Bound states of a network with ten attractive vertices and one lead

The wires are AB, AD, BC, DF, EH, EI, GJ, IK, IL of length 1; BJ, CE, DK, FG, HI, HL of length 2. A half-infinite lead starts at G. A continuous ψ has the energy ∫ψ′² + Σαψ(vertex)², with α = −2 at A, B, C, E, F, G, H, J, K and L; α = 0 at D and I. Count the levels λ = −κ² below the continuum, and bound them.

Bounds on λ and κ are rounded outwards (lower ones down, upper ones up), and for the supersolution κ coth κℓ is rounded down and κ/sinh κℓ up. Percentages and factors come from the printed bounds, and are rounded up.

For given vertex values, named after the vertices, the least energy is approached with ψ linear on the wires and nearly constant on the leads:

B²/2 − C²/2 + 5D²/2 + E²/2 − F²/2 − G²/2 + 7I²/2 − J²/2 − K²/2 − L²/2 − 2AB − 2AD − 2BC − BJ − CE − 2DF − DK − 2EH − 2EI − FG − 2GJ − HI − HL − 2IK − 2IL
= −(1/2)(C + 2B + E)² − (1/2)(F + 2D + G)² − (1/2)(J + B + 2G)² + 2(G + B/2 + D/2)² − (1/2)(K + D + 2I)² − (1/2)(L + H + 2I)² + (1/2)(H − 2E + I)² − (E − B)² + 7(I + D/7)² + (7/2)(B − 2A/7 − D/7)² − (2/7)(A + 4D)² + (62/7)D².

With seven negative squares, there are exactly seven negative levels.

Cutting every wire at its midpoint lowers all levels, and forcing ψ = 0 at a vertex's neighbours raises the lowest. Either way, each attractive vertex is left at the centre of a star, whose κ solves one equation.

vertex | cut star | pinned star
A | κ[2 tanh(κ/2)] = 2, κ ≤ 1.544 | unbound: Σ1/ℓ = 2 ≥ 2
B, E | κ[2 tanh(κ/2) + tanh(κ)] = 2, κ ≤ 1.107 | unbound: Σ1/ℓ = 5/2 ≥ 2
C, F, J, K, L | κ[tanh(κ/2) + tanh(κ)] = 2, κ ≤ 1.362 | κ[coth(κ) + coth(2κ)] = 2, κ ≥ 0.742
G | κ[1 + tanh(κ/2) + tanh(κ)] = 2, κ ≤ 0.926 | κ[1 + coth(κ) + coth(2κ)] = 2, κ ≥ 0.368
H | κ[tanh(κ/2) + 2 tanh(κ)] = 2, κ ≤ 1.005 | unbound: Σ1/ℓ = 2 ≥ 2

So −2.39 ≤ λ₁ ≤ −0.550.

For given vertex values, the least energy plus κ²∫ψ² is a quadratic form. Its matrix Q has the diagonal α + κ×(leads) + Σκ coth κℓ and the off-diagonals −κ/sinh κℓ. At κ = 1.21, (κ coth κℓ, κ/sinh κℓ) is (1.446, 0.793) for ℓ = 1; (1.229, 0.217) for ℓ = 2. Rounded down and applied to (105, 87, 108, 31, 18, 48, 35, 10, 8, 70, 20, 13), Q gives

A: 0.892×105 − 0.793×(87 + 31) = 0.086
B: 2.121×87 − 0.793×(105 + 108) − 0.217×70 = 0.428
C: 0.675×108 − 0.793×87 − 0.217×18 = 0.003
D: 4.121×31 − 0.793×(105 + 48) − 0.217×20 = 2.082
E: 2.121×18 − 0.217×108 − 0.793×(10 + 8) = 0.468
F: 0.675×48 − 0.793×31 − 0.217×35 = 0.222
G: 1.885×35 − 0.217×48 − 0.793×70 = 0.049
H: 1.904×10 − 0.793×18 − 0.217×(8 + 13) = 0.209
I: 5.567×8 − 0.793×(18 + 20 + 13) − 0.217×10 = 1.923
J: 0.675×70 − 0.217×87 − 0.793×35 = 0.616
K: 0.675×20 − 0.217×31 − 0.793×8 = 0.429
L: 0.675×13 − 0.217×10 − 0.793×8 = 0.261

Such a positive vector with no negative row (a supersolution) makes Q positive semidefinite, so λ₁ ≥ −1.4641. In general Q has one negative pivot for each level below −κ². Take the pivots from A to L.

At κ = 1.208 they are 0.890, 1.41, 0.227, 2.36, 1.85, 0.398, 1.76, 1.55, 5.01, 0.049, 0.290, 0.278, and at 1.207 the negative one is L's −0.019, so −1.4593 ≤ λ₁ ≤ −1.4568.
At κ = 1.071 they are 0.712, 0.841, −0.365, 4.25, 1.89, 0.285, 1.30, 1.18, 4.44, 0.032, 0.277, 0.013, and at 1.07 the negative ones are C's −0.37 and L's −0.0030, so −1.1471 ≤ λ₂ ≤ −1.1449.
At κ = 1.041 they are 0.675, 0.704, −0.590, 3.78, 1.78, 0.217, 1.13, 1.07, 4.24, −0.099, 0.227, 0.0016, and at 1.04 the negative ones are C's −0.60, J's −0.10 and L's −0.0043, so −1.0837 ≤ λ₃ ≤ −1.0816.
At κ = 0.954 they are 0.573, 0.270, −2.48, 2.99, 1.52, 0.021, −2.74, 0.927, 4.06, 0.180, −0.073, 0.0044, and at 0.953 the negative ones are C's −2.5, G's −3.3, K's −0.087 and L's −0.083, so −0.9102 ≤ λ₄ ≤ −0.9082.
At κ = 0.788 they are 0.398, −0.796, 1.08, 1.48, 0.788, −0.745, 1.00, 0.176, −2.93, −0.588, 0.463, 0.0051, and at 0.787 the negative ones are B's −0.80, F's −0.76, I's −3.2, J's −0.60 and L's −0.0098, so −0.6210 ≤ λ₅ ≤ −0.6193.
At κ = 0.678 they are 0.297, −1.82, 0.396, −0.710, 3.45, 0.175, −0.199, 4.57, 5.42, −1.29, −0.272, 0.0035, and at 0.677 the negative ones are B's −1.8, D's −0.74, G's −0.24, J's −1.3, K's −0.28 and L's −0.0024, so −0.4597 ≤ λ₆ ≤ −0.4583.
At κ = 0.382 they are 0.096, −9.20, −0.255, 7.76, 1.05, −0.534, 0.411, −0.667, 5.60, −2.79, −0.516, 0.0019, and at 0.381 the negative ones are B's −9.3, C's −0.26, F's −0.54, H's −0.67, J's −2.8, K's −0.52 and L's −0.00029, so −0.14593 ≤ λ₇ ≤ −0.14516.

Against those upper bounds, κ² of the deepest cut stars overstates the binding energies by at most 64%, 63%, 72%, a factor of 2.1, a factor of 3.0, a factor of 4.1 and a factor of 8.5, and the supersolution, with κ set just above the numerical ground state's, overstates the first by at most 0.51%.

With R the inverse of the zero-energy form's matrix, changing one α by −1/Rᵥᵥ makes that form singular, and a level passes through zero.

vertex | α | Rᵥᵥ | the count becomes
A | −2 | −105/62 | 6 for α ≥ −148/105 ≈ −1.41
B | −2 | 7/62 | 8 for α < −76/7 ≈ −10.9
C | −2 | −123/62 | 6 for α ≥ −184/123 ≈ −1.50
D | 0 | 7/62 | 8 for α < −62/7 ≈ −8.86
E | −2 | −55/62 | 6 for α ≥ −48/55 ≈ −0.873
F | −2 | −65/62 | 6 for α ≥ −68/65 ≈ −1.05
G | −2 | 1/2 | 8 for α < −4
H | −2 | −91/62 | 6 for α ≥ −120/91 ≈ −1.32
I | 0 | 9/62 | 8 for α < −62/9 ≈ −6.89
J | −2 | 7/62 | 8 for α < −76/7 ≈ −10.9
K | −2 | −85/62 | 6 for α ≥ −108/85 ≈ −1.27
L | −2 | −207/62 | 6 for α ≥ −352/207 ≈ −1.70